Local-energy lower bounds in the M = 0⁻ sector of charges −3, −2, +6 with masses 1, 2, 12 in a plane

Particles 1, 2 and 3 have charges −3, −2, +6 and masses 1, 2, 12, and move in a continuous plane, with 1/r potentials. With ħ = 1,
H = p₁²/2 + p₂²/4 + p₃²/24 − 18/r₁ − 12/r₂ + 6/r₁₂,
where r₁ and r₂ are measured from particle 3 and p₃ = −p₁ − p₂.
The M = 0⁻ sector has angular momentum 0 and odd parity under reflection. It has no s orbitals, so its continuum starts at E∞ = −66.46153846…, the 2p energy of the pair (1, 3), whose reduced mass is about 0.9231. Bound the bottom E₁ of its spectrum from below without knowing any higher level, with gaps relative to the binding energy B = E∞ − E₁.

Bounds and the final range are rounded outwards (lower ends down, upper ends up). Gaps come from the printed numbers.

Barta's inequality. Every function of the sector is A times a function of r₁, r₂, r₁₂, with A = x₁y₂ − y₁x₂. Take φ = N exp(−S) with N = A, which needn't be normalizable. Writing ψ = φf gives ⟨H⟩ = ∫ |φ|² Σᵢ|∇ᵢf|²/(2mᵢ) + ⟨Hφ/φ⟩, so E₁ is at least the infimum of the local energy Hφ/φ = V + Σᵢ(ΔᵢS − |∇ᵢS|² + 2∇ᵢS·∇ᵢN/N)/(2mᵢ), as the kinetic energy annihilates N. The poles of the potential V cancel if S's slope in each distance is exactly that pair's reduced mass times its attraction, divided by ½ (in a plane) plus the order of N's zero where that pair meets, here (12/13) × 18/1.5, (12/7) × 12/1.5 and −(2/3) × 6/1.5. That gives S₀ = (144/13)r₁ + (96/7)r₂ − (8/3)r₁₂ and, with θᵢ the angle at particle i,
Hφ/φ = −34576/273 + (384/13) cos θ₁ + (128/7) cos θ₂ − (1152/91) cos θ₃.
This is least on a straight line, since a stationary triangle would need all three cosines' coefficients to share a strict sign. With particle 1, 2 or 3 in the middle it is −5872/39, −34960/273 or −18064/273, so E₁ ≥ −5872/39. Dropping the repulsion and p₃² gives −136, which is better. From above, 126 Hylleraas terms give E₁ ≤ −92.542, which sets the scale B ≈ 26.08.

Cubic corrections. Take S = S₀ + P/(ℓ² + r₁² + r₂²) with ℓ = 0.4, where the cubic P leaves those slopes unchanged wherever two particles meet. Hφ/φ is concave in P, so the best P solves a convex problem. Its terms were dropped one at a time, always the one least missed on a sample of triangles. The table admits them in the reverse order, and gives the best bound so far:
term added | E₁ ≥ | gap/B
r₂(r₁² − r₁₂²) | −5872/39 | 2.2
r₁₂² | −134.4 | 1.6
r₁³ | −122.6 | 1.2
r₂³ | −118.2 | 0.98
r₁₂³ | −115.1 | 0.86
r₁(r₂² − r₁₂²) | −112.3 | 0.76
[r₁r₂(r₁ + r₂ − r₁₂) + r₁₂(r₁² + r₂²)/2] | −107.4 | 0.57
r₁² | −106.5 | 0.54
r₂² | −105.3 | 0.49
r₁₂(r₁² − r₂²) | −104.6 | 0.46
With all the terms, ℓ = 0.09 gives −108, ℓ = 0.2 gives −105.6 and ℓ = 1 gives −110.4.

Certificates. Clearing denominators turns Hφ/φ − E into a polynomial of degree 11, and its Bernstein coefficients are checked to be nonnegative on boxes of size and shape that cover all triangles, however large. With P's coefficients rounded, which can cost a little,
P = 0.44r₁₂² − 2.1r₂(r₁² − r₁₂²) proves E₁ ≥ −134.7;
P = 1.22r₁₂² − 3.05r₁³ − 3.66r₂³ − 0.565r₁₂³ − 1.55r₂(r₁² − r₁₂²) proves E₁ ≥ −115.2;
P = 0.52r₁² + 0.87r₂² + 0.99r₁₂² − 4.7r₁³ − 7.7r₂³ − 2.7r₁₂³ − 3.2r₁(r₂² − r₁₂²) − 3.7r₂(r₁² − r₁₂²) + 3.4[r₁r₂(r₁ + r₂ − r₁₂) + r₁₂(r₁² + r₂²)/2] proves E₁ ≥ −105.6. On a few triangles, the local energy of S₀ compares as follows with that for the last P, whose three parts use the unrounded slopes:
r₁, r₂, r₁₂ | Hφ/φ for S₀ | S's three slopes | V | terms linear in S | quadratic term | Hφ/φ
0.1, 0.2, 0.3 | −66 | 11.4, 12.2, −0.200 | −220 | 230 | −99 | −89
0.1, 0.5, 0.6 | −66 | 11.9, 7.32, 0.0667 | −194 | 204 | −86 | −76
0.2, 0.1, 0.1 | −128 | 9.63, 13.4, −1.07 | −150 | 170 | −111 | −91
0.2, 1, 1 | −107 | 12.1, 5.63, 0.373 | −96 | 103 | −91 | −84
0.3, 0.4, 0.5 | −94 | 9.85, 8.67, 0.802 | −78 | 64 | −82 | −96
0.4, 0.5, 0.1 | −151 | 10.0, 8.14, −1.33 | −9.0 | 27.2 | −89.6 | −71.4
0.5, 0.2, 0.4 | −113 | 6.69, 12.9, 0.713 | −81 | 76 | −81 | −86
0.6, 0.8, 1 | −94 | 10.2, 7.19, 0.530 | −39 | 29 | −76 | −86

What holds the cubic bound down at ℓ = 0.4. The dual optimum (uncertified) is a distribution over the triangles where Hφ/φ is least. Each row merges nearby triangles and shows the heaviest:
weight | r₁, r₂, r₁₂
60% | 0.210, 0.220, 0.356
14% | 0.0876, 0.0876, ≈ 0 (flat)
13% | 0.207, 0.029, 0.178 (flat)
6% | infinitely large, as 1.00 : 1.00 : ≈ 0 (flat)
4% | infinitely large, as ≈ 0 : 1.00 : 1.00 (flat)
3% | ≈ 0, 0.169, 0.169 (flat)
< 1% | all others

Higher degrees. Take S = S₀ + P/(ℓ² + r₁² + r₂²)ⁿ, with P of degree 2n + 1 and ℓ from a coarse scan:
n | coefficients | ℓ | E₁ ≥ | gap/B | seconds
1 | 10 | 0.4 | −104.6 | 0.46 | 0.7
2 | 40 | 0.3 | −94.31 | 0.068 | 5
3 | 98 | 0.2 | −92.804 | 0.010 | 30
So −92.804 ≤ E₁ ≤ −92.542. The binding energy lies between 26.080 and 26.343.